A Delsarte–Yudin test of the harmonic frame {0, 1, 3, 7, 9} modulo 20 as a ground state of 1/(r² + 2) on ℂP⁴

N = 20 pure states of a system with 5 levels act as classical particles. Unit vectors x and y have the distance r = √(1 − |⟨x,y⟩|²). The energy E sums 1/(r² + 2) over all 190 pairs, and E₀ is its minimum. The candidate is the states with amplitudes ω^(ja)/√5, where ω = exp(2πi/20), a runs over 0, 1, 3, 7, 9, and j = 0, …, 19.

Bounds are rounded outwards (lower ones down, upper ones up). Unlike other decimals, differences from a bound (also as percentages) use its printed value.

Among the a, the differences 1, 2, …, 10 modulo 20 occur 1, 2, 1, 1, 0, 2, 1, 1, 1, 0 times. So |Σ ω^(ja)|² = 6, 4, 6, 0, 1, 4, 6, 0, 6, 9 for j = 1, …, 10, and dividing by 25 gives the squared overlaps.

With t = |⟨x,y⟩|², a pair has f(t) = 1/(3 − t). The zonal polynomials of ℂP⁴ are P₁ = (5t − 1)/4, P₂ = (21t² − 12t + 1)/10, P₃ = (84t³ − 84t² + 21t − 1)/20, … Decimals are calculated from unrounded values, and then rounded.
t | partners n | f | P₁ | P₂ | P₃
0 | 4 | 1/3 | −1/4 | 1/10 | −1/20
1/25 | 2 | 25/74 | −1/5 | 173/3125 | −1129/78125
4/25 | 4 | 25/71 | −1/20 | −239/6250 | 8651/312500
6/25 | 8 | 25/69 | 1/20 | −419/6250 | 5669/312500
9/25 | 1 | 25/66 | 1/5 | −187/3125 | −1591/78125
So E/N = ½ Σ n f = 8899141/2658524. The candidate's structure factors S_k = 1 + Σ n P_k are S₁ = 0, S₂ = 476/625, S₃ = 15728/15625, so it's a 1-design. Any configuration's S_k are sums of squares, and for h = Σ c_k P_k,
2E/N = 20c₀ − h(1) + Σ n (f − h) + Σ_(k≥1) c_k S_k.
A bound needs h ≤ f and c₁, c₂, … ≥ 0.

With S₁ = 0 the 19 partners have the mean t = 3/19, so Jensen's inequality suggests a tangent there. At t = 3/19, f = 19/54 and f′ = 361/2916, so the tangent is h = 2603/7290 + (361/3645) P₁. The slack f − h = (361/2916)(t − 3/19)²/(3 − t) is nonnegative on [0, 1). Hence E₀/N ≥ (20c₀ − h(1))/2 = (20 × 2603/7290 − 665/1458)/2, and
3.34259 ≤ E₀/N ≤ 3.34740.

These bounds differ by 0.00481, which is 8.3% of the 0.0579 saved over random positions. Of the slack, 42.8% comes from t = 0, 12.1% from t = 1/25, under 0.1% from t = 4/25, 25.2% from t = 6/25 and 19.9% from t = 9/25. The candidate is not a ground state: numerical descent reaches a verified E/N ≤ 3.34262, which is below the candidate's E/N by 0.00478, or 99% of the gap. So 3.34259 ≤ E₀/N ≤ 3.34262.